Free energy of the Ashkin–Teller model on the hyperoctagon lattice

The infinite hyperoctagon lattice has sites A, B, C and D in each cell (x,y,z). The bonds are A–B, A–C(1,0,0), A–D(0,0,−1), B–C, B–D, C–D(0,1,0) and their translates, where a bare letter means cell 0. Each site has an arrow at 0, 1, 2 or 3 right angles. δᵢⱼ is 1 for parallel arrows, oᵢⱼ is 1 for opposite ones, and both are otherwise 0. The Boltzmann weight has a factor (3/2)^(−oᵢⱼ + δᵢⱼ) for each bond. Z sums these weights on a box of N sites with free boundaries. Bound p = lim (ln Z)/N, which is −βf per site.

Bounds are rounded outwards (lower ones down, upper ones up), and the gaps between them come from the printed numbers.

The best product state found is uniform. By Gibbs–Bogoliubov, p is at least any state's entropy plus its mean log weight, here ln 4 + (3/8) ln(3/2) + (3/8) ln(2/3), so p ≥ 1.3862.

Order the sites by z, then y, then x, then letter, and write the weight as a product of one factor W per site, which depends on that site and on a few earlier ones, its shield. Summing over the last site turns its W into a number R(shield), and so on backwards, so each site multiplies Z by between min R and max R. Moving a positive factor from some sites in one W to their translates in another leaves p unchanged, and can make R more even. Each site is numbered 0, and its shield 1, 2, … is the first k of its list, but always includes those before the semicolon, with which it interacts.
A: D(0,0,−1); C(0,−1,0), A(−1,0,0), C(1,−1,0), D(1,0,−1), D(1,1,−1), D(0,1,−1)
B: A; C(0,−1,0), A(−1,0,0), D(0,1,−1), D(−1,0,0), D(−1,1,−1), C(1,−1,0)
C: B, A(−1,0,0); D(0,1,−1), D(−1,1,−1), C(−1,0,0), D(0,2,−1), D(−1,0,0)
D: B, C(0,−1,0); D(−1,0,0), D(−1,−1,0), C(1,−1,0), D(0,−1,0), C
Shield states are listed up to rotations and reflections of all the spins together.

With nothing moved, only the sites that interact with site 0 matter.
A: W = (3/2)^(−o₀₁ + δ₀₁), and R = 3/2 + 2 + 2/3 = 25/6 always.
B: W = (3/2)^(−o₀₁ + δ₀₁), and R = 3/2 + 2 + 2/3 = 25/6 always.
C: W = (3/2)^(−o₀₁ − o₀₂ + δ₀₁ + δ₀₂), so R(00) = 9/4 + 2 + 4/9 = 169/36, R(01) = 2×3/2 + 2×2/3 = 13/3, R(02) = 4.
D: W = (3/2)^(−o₀₁ − o₀₂ + δ₀₁ + δ₀₂), so R(00) = 9/4 + 2 + 4/9 = 169/36, R(01) = 2×3/2 + 2×2/3 = 13/3, R(02) = 4.
Hence 25/6 × 25/6 × 4 × 4 ≤ e^(4p) ≤ 25/6 × 25/6 × 169/36 × 169/36, and 1.406 ≤ p ≤ 1.487.

At k = 2, move factors from 1,2 of D to 0,2 of B and 1,2 of B to 0,2 of A.
A: W = (3/2)^(−o₀₁ + δ₀₁) · (54/55)^o₀₂, so R(00) = 3/2 + 2 + 36/55 = 457/110, R(01) = 3/2 + 1 + 2/3 + 54/55 = 1369/330, R(02) = 81/55 + 2 + 2/3 = 683/165.
B: W = (3/2)^(−o₀₁ + δ₀₁) · (13/12)^(−o₀₂ + δ₀₂) · (55/54)^o₁₂, so R(00) = 1.625 + 2 + 0.615 = 4.240, R(01) = 1.500 + 1.083 + 0.667 + 0.923 = 4.173, R(02) = 1.4103 + 2×1.0185 + 0.7356 ≈ 4.183.
C: W = (3/2)^(−o₀₁ − o₀₂ + δ₀₁ + δ₀₂), so R(00) = 9/4 + 2 + 4/9 = 169/36, R(01) = 2×3/2 + 2×2/3 = 13/3, R(02) = 4.
D: W = (3/2)^(−o₀₁ − o₀₂ + δ₀₁ + δ₀₂) · (12/13)^(−o₁₂ + δ₁₂), and R = 27/13 + 2×12/13 + 16/39 = 13/3 always.
Hence, rounding outwards, 683/165 × 4.173 × 4 × 13/3 ≤ e^(4p) ≤ 457/110 × 4.241 × 169/36 × 13/3, and 1.425 ≤ p ≤ 1.471.

At k = 3, move factors from 1,2 of B to 0,2 of A; 1,3 of B to 0,3 of A; 1,2 of C to 0,3 of B and 1,2 of D to 0,2 of B.
A: W = (3/2)^(−o₀₁ + δ₀₁) · (62/61)^(−o₀₂ − o₀₃ + δ₀₂ + δ₀₃), so R(000) = 1.5496 + 2 + 0.6453 = 4.1949, R(001) = R(010) = 1.5246 + 1.0164 + 0.6559 + 0.9839 = 4.1808, R(002) = R(013) = R(020) = 1.5000 + 2 + 0.6667 = 4.1667, R(011) = 1.50000 + 1.03306 + 0.66667 + 0.96800 ≈ 4.1677, R(012) = R(021) = 1.4758 + 1.0164 + 0.6776 + 0.9839 = 4.1537, R(022) = 1.4520 + 2 + 0.6887 = 4.1407.
B: W = (3/2)^(−o₀₁ + δ₀₁) · (61/62)^(−o₁₂ − o₁₃ + δ₁₂ + δ₁₃) · (13/12)^(−o₀₂ − o₀₃ + δ₀₂ + δ₀₃), so R(000) = 1.7041 + 2×0.9680 + 0.5499 = 4.1900, R(001) = R(010) = 1.59879 + 1.06586 + 0.60546 + 0.90819 = 4.1783, R(002) = R(013) = R(020) = 1.5000 + 2 + 0.6667 = 4.1667, R(011) = 1.500000 + 1.173611 + 0.666667 + 0.852071 ≈ 4.1923, R(012) = R(021) = 1.4073 + 1.1011 + 0.7341 + 0.9382 = 4.1807, R(022) = 1.320355 + 2×1.033056 + 0.808270 ≈ 4.1947.
C: W = (3/2)^(−o₀₁ − o₀₂ + δ₀₁ + δ₀₂) · (12/13)^(−o₁₂ + δ₁₂), and R = 27/13 + 2×12/13 + 16/39 = 13/3 always.
D: W = (3/2)^(−o₀₁ − o₀₂ + δ₀₁ + δ₀₂) · (12/13)^(−o₁₂ + δ₁₂), and R = 27/13 + 2×12/13 + 16/39 = 13/3 always.
Hence, rounding outwards, 4.1407 × 4.1666 × 13/3 × 13/3 ≤ e^(4p) ≤ 4.1950 × 4.1948 × 13/3 × 13/3, and 1.4451 ≤ p ≤ 1.4502.

Next, arbitrary moved factors are optimized for each side separately, the lower one by a local search. The upper bound is then the Markov entropy decomposition, which replaces the entropy per site by that of a site given its shield. Gaps are relative to Δ = p − 1.3863, the gain over uniformly random states, which is 0.0612 at the midpoint of the best bounds.
k | shield states | p ≥ | p ≤ | gap/Δ | time
1 | 8 | 1.406 | 1.487 | 132% | 0.06 s
2 | 12 | 1.426 | 1.468 | 69% | 0.08 s
3 | 40 | 1.4467 | 1.4487 | 3.3% | 0.1 s
4 | 144 | 1.4467 | 1.4485 | 2.9% | 0.1 s
5 | 544 | 1.44732 | 1.44774 | 0.69% | 0.3 s
6 | 2,112 | 1.44744 | 1.44762 | 0.29% | 1 s
7 | 8,320 | 1.447496 | 1.447560 | 0.10% | 5 s

The Bethe approximation, 1.447527, is not excluded by the bounds. At k = 5, the upper bound is 1.487 with nothing moved, no better with one-site factors, 1.44775 with pairs, no better with triples and 1.44774 with four-site factors, as with all factors.

The local distribution that attains the k = 7 upper bound has, uncertified, ⟨δᵢⱼ⟩ = 0.360 and ⟨oᵢⱼ⟩ = 0.160, against 0.250 and 0.250 in the product state. With the weight (2/3)^(oᵢⱼ) changed to w^(oᵢⱼ), the bounds on p are these.
w | product state ≥ | k = 5 ≥ | k = 5 ≤
1/3 | 1.137 | 1.3206 | 1.3246
1/2 | 1.278 | 1.3856 | 1.3871
3/5 | 1.346 | 1.42301 | 1.42369
2/3 | 1.386 | 1.44732 | 1.44774
3/4 | 1.430 | 1.47712 | 1.47735
4/5 | 1.454 | 1.49470 | 1.49485
7/8 | 1.488 | 1.520678 | 1.520750